A particle in a polyiamond of 37 triangles

·· ▼A ▲B ▼C ▲D ▼E ▲F ·· ··
▼G ▲H ▼I ▲J ▼K ▲L ▼M ▲N ▼O
▲P ▼Q ▲R ▼S ▲T ▼U ▲V ▼W ··
▼X ▲Y ▼Z ▲a ▼b ▲c ▼d ▲e ··
·· ▼f ▲g ▼h ·· ▼i ▲j ▼k ··

These equilateral triangles of side 1 are joined along their common edges. Bound the lowest eigenvalue λ₁ of the continuum −∇² with hard walls. Where is the particle?

Bounds are rounded outwards (lower ones down, upper ones up), and the tabulated levels μ are rounded down. Gaps come from the printed bounds.

The area is 37√3/4, so Faber–Krahn gives λ₁ ≥ 1.134. Along the three lattice directions, chord lengths ℓ are at most (5, 5, 5) in J, K and L; (5, 5, 4) in I, S, T, U and b; (5, 4, 4) in H, R, V, Z, a, c and d. Each chord costs at least π²/ℓ², |∇ψ|² is 2/3 of the three squared derivatives' sum, and no triangle, listed or not, has a smaller Σ1/ℓ² than the first, so λ₁ ≥ (2π²/3)(1/25 + 1/25 + 1/25) ≥ 0.7895.

Crouzeix–Raviart functions are linear on each triangle and match only at edge midpoints. Their lowest level μ obeys μu = 16u − 4s, where s sums u over the other edges of an edge's two triangles. By Collatz–Wielandt, the largest s/u for any positive u on the 46 inner edges bounds μ from below:

edge | u | s | s/u ≤
AB | 20 | 26 + 46 = 72 | 3.600
BC | 26 | 20 + 46 + 30 = 96 | 3.693
BI | 46 | 20 + 26 + 52 + 72 = 170 | 3.696
CD | 30 | 26 + 28 + 57 = 111 | 3.700
DE | 28 | 30 + 57 + 16 = 103 | 3.679
DK | 57 | 30 + 28 + 79 + 74 = 211 | 3.702
EF | 16 | 28 + 30 = 58 | 3.625
FM | 30 | 16 + 59 + 36 = 111 | 3.700
GH | 27 | 52 + 48 = 100 | 3.704
HI | 52 | 46 + 27 + 48 + 72 = 193 | 3.712
HQ | 48 | 27 + 52 + 35 + 64 = 178 | 3.709
IJ | 72 | 46 + 52 + 79 + 89 = 266 | 3.695
JK | 79 | 57 + 72 + 89 + 74 = 292 | 3.697
JS | 89 | 72 + 79 + 85 + 93 = 329 | 3.697
KL | 74 | 57 + 79 + 59 + 79 = 274 | 3.703
LM | 59 | 30 + 74 + 79 + 36 = 219 | 3.712
LU | 79 | 74 + 59 + 88 + 69 = 290 | 3.671
MN | 36 | 30 + 59 + 17 + 25 = 131 | 3.639
NO | 17 | 36 + 25 = 61 | 3.589
NW | 25 | 36 + 17 + 39 = 92 | 3.680
PQ | 35 | 48 + 16 + 64 = 128 | 3.658
PX | 16 | 35 + 23 = 58 | 3.625
QR | 64 | 48 + 35 + 85 + 69 = 237 | 3.704
RS | 85 | 89 + 64 + 69 + 93 = 315 | 3.706
RZ | 69 | 64 + 85 + 47 + 59 = 255 | 3.696
ST | 93 | 89 + 85 + 88 + 83 = 345 | 3.710
TU | 88 | 79 + 93 + 83 + 69 = 324 | 3.682
Tb | 83 | 93 + 88 + 65 + 62 = 308 | 3.711
UV | 69 | 79 + 88 + 39 + 50 = 256 | 3.711
VW | 39 | 25 + 69 + 50 = 144 | 3.693
Vd | 50 | 69 + 39 + 47 + 29 = 184 | 3.680
XY | 23 | 16 + 47 + 22 = 85 | 3.696
YZ | 47 | 69 + 23 + 22 + 59 = 173 | 3.681
Yf | 22 | 23 + 47 + 10 = 80 | 3.637
Za | 59 | 69 + 47 + 65 + 37 = 218 | 3.695
ab | 65 | 83 + 59 + 37 + 62 = 241 | 3.708
ah | 37 | 59 + 65 + 13 = 137 | 3.703
bc | 62 | 83 + 65 + 47 + 33 = 228 | 3.678
cd | 47 | 50 + 62 + 33 + 29 = 174 | 3.703
ci | 33 | 62 + 47 + 11 = 120 | 3.637
de | 29 | 50 + 47 + 10 = 107 | 3.690
ek | 10 | 29 + 6 = 35 | 3.500
fg | 10 | 22 + 13 = 35 | 3.500
gh | 13 | 37 + 10 = 47 | 3.616
ij | 11 | 33 + 6 = 39 | 3.546
jk | 6 | 10 + 11 = 21 | 3.500

So μ ≥ 16 − 4×219/59 = 68/59, from LM. Liu's bound 1/λ₁ ≤ 1/μ + (0.1893h)² allows for what such functions miss on triangles of side h. With h = 1 it gives λ₁ ≥ 1.106. From above, take a continuous piecewise linear ψ with these values on the lattice with h = 1/2, where dots lie on the wall:

     ·   ·   ·   ·   ·   ·   ·
       ·   2   5   7   6   4   ·
 ·   ·   ·   8  12  13  11   6   ·   ·   ·
   ·   3   9  15  17  17  13   7   2   ·
     ·   9  15  19  20  17  12   5   ·
   ·   6  13  18  20  19  14   7   ·
 ·   4  10  15  17  17  14   9   ·
   ·   5  10  12  11  10   8   4   ·
     ·   4   7   6   ·   4   4   2   ·
       ·   3   3   ·   ·   2   1   ·
         ·   ·   ·       ·   ·   ·

With Σψ² = 6765 and Σψψ′ = 18480 over neighbouring pairs, λ₁ ≤ 32(20295 − 18480)/(20295 + 18480) ≤ 1.498. On finer meshes, the same two methods give:

h | edges | μ | lower | upper | gap/upper | time
1/2 | 203 | 1.325 | 1.309 | 1.488 | 12% | 10 ms
1/4 | 850 | 1.3666 | 1.362 | 1.427 | 4.6% | 20 ms
1/8 | 3476 | 1.3828 | 1.381 | 1.407 | 1.8% | 80 ms
1/16 | 14056 | 1.3893 | 1.3890 | 1.3987 | 0.69% | 0.9 s (also bounding λ₂ to λ₅)

Given λ₂ ≥ 3.18 from the last mesh, Lehmann–Goerisch with 2829 quartic functions narrows this to 1.393847 ≤ λ₁ ≤ 1.393886.

From the largest down, the probabilities in the best trial state, and in brackets those of the Crouzeix–Raviart eigenvector at h = 1 (both uncertified), are S 10.7% (9.9%), T 10.1% (9.6%), J 8.6% (8.1%), U 8.1% (7.6%), R 7.0% (6.7%), K 7.0% (6.2%), L 6.9% (6.1%), b 5.3% (6.1%), Z 4.5% (4.3%), I 3.7% (4.2%), V 3.3% (3.5%), a 3.2% (3.7%) and the other 25 together 21.6% (24.0%).